Temple's bound with a proved gap for a 12-site piece of the triangular lattice in the Hubbard model

The sites, with one orbital each, lie on a triangular grid:

       1       2
 3   4   5   6
   7       8   9
    10  11  12

The 18 nearest-neighbour bonds are 3–4–5–6, 8–9, 10–11–12, 1–4, 1–5, 2–6, 3–7, 4–7, 5–8, 6–8, 6–9, 7–10, 8–11, 8–12 and 9–12. The Hamiltonian is H = −t Σ hᵢⱼ + U Σ nᵢ↑nᵢ↓, where hᵢⱼ = Σσ (c†ᵢσ cⱼσ + h.c.) hops along a bond. Here t = 1 and U = 2, so energies are in units of t.

With four electrons and total spin 1, this finite lattice model has 2,145 multiplets, with energies E₀ ≤ E₁ ≤ …. We bound E₀ from both sides, using only products of the Hamiltonian with vectors.

Bounds are rounded outwards: lower ones (including Temple's ρ) down, and upper ones (the mean energies) up. Differences and percentages come from the printed numbers.

Temple's inequality says that a state with mean energy m and variance σ² gives E₀ ≥ m − σ²/(ρ − m), provided that m < ρ ≤ E₁. It follows from ⟨(H − E₀)(H − ρ)⟩ ≥ 0. A Ritz value for E₁ is an upper bound, so it can't serve as ρ. But the repulsion is positive, so no level Eⱼ falls as U grows, and at U = 0 all are known. The one-electron levels are −3.4432, −2.4585, −1.6889, −0.8181, −0.4985, 0.2559, 0.4375, 1.1569, 1.4935, 1.5756, 1.8058 and 2.1820. Listing their occupations from the lowest up, the free triplets begin:

level | occupations | energy
E₀ | 211 | −11.0338
E₁ | 2101 | −10.1630
E₂ | 121 | −10.0491
E₃ | 21001 | −9.8434
E₄ | 2011 | −9.3934
E₅ | 112 | −9.2795

So ρ = −10.163 is valid at U = 2. The trial states are Lanczos vectors grown from the free ground triplet, which has Σ⟨nᵢ↑nᵢ↓⟩ = 2×0.006 + 0.001 + 0.002 + 0.019 + 0.045 + 0.042 + 0.076 + 2×0.023 + 0.004 + 0.027 = 0.274, and so m ≈ −11.0338 + 2×0.274. The tridiagonal matrix begins with −10.49, −1.54, −4.20, −3.92, −3.94 on its diagonal and 0.89, 2.28, 2.90, 3.02 beside it. Lehmann's bound is Temple's for the vector of the same Krylov space that makes it highest. Widths are shares of the 0.101 that m gains in all.

Lanczos steps | m ≥ E₀ | σ² | ρ − m | Temple | width | Lehmann | width
0 | −10.486 | 0.795 | 0.323 | −12.95 | 2440% | −12.95 | 2440%
1 | −10.574 | 0.0504 | 0.411 | −10.70 | 125% | −10.69 | 115%
2 | −10.582 | 0.0126 | 0.419 | −10.613 | 31% | −10.607 | 25%
3 | −10.5852 | 0.00418 | 0.4222 | −10.5952 | 9.9% | −10.5920 | 6.7%
4 | −10.5861 | 0.00171 | 0.4231 | −10.5902 | 4.1% | −10.5886 | 2.5%
6 | −10.58656 | 0.000395 | 0.42356 | −10.58750 | 0.93% | −10.58703 | 0.47%
8 | −10.58667 | 0.000106 | 0.42367 | −10.58693 | 0.26% | −10.58679 | 0.12%
10 | −10.586700 | 0.0000156 | 0.423700 | −10.586737 | 0.037% | −10.586721 | 0.021%

Taking E₀ ≈ −10.586700, after one step the upper bound is off by 0.013 and Temple's by 0.11. The inequality allows the admixed states to sit at ρ, 0.424 above E₀, while their typical excitation energy σ²/(m − E₀) is 0.0504/0.013 ≈ 3.9. The numerical E₁ ≈ −9.757 in place of ρ would narrow Temple's last bracket by a factor of 1.96. Temple's last bound is −10.586737, and Lehmann's best gives −10.586721 ≤ E₀ ≤ −10.586700. This triplet is nondegenerate, with the next at least 0.423700 higher.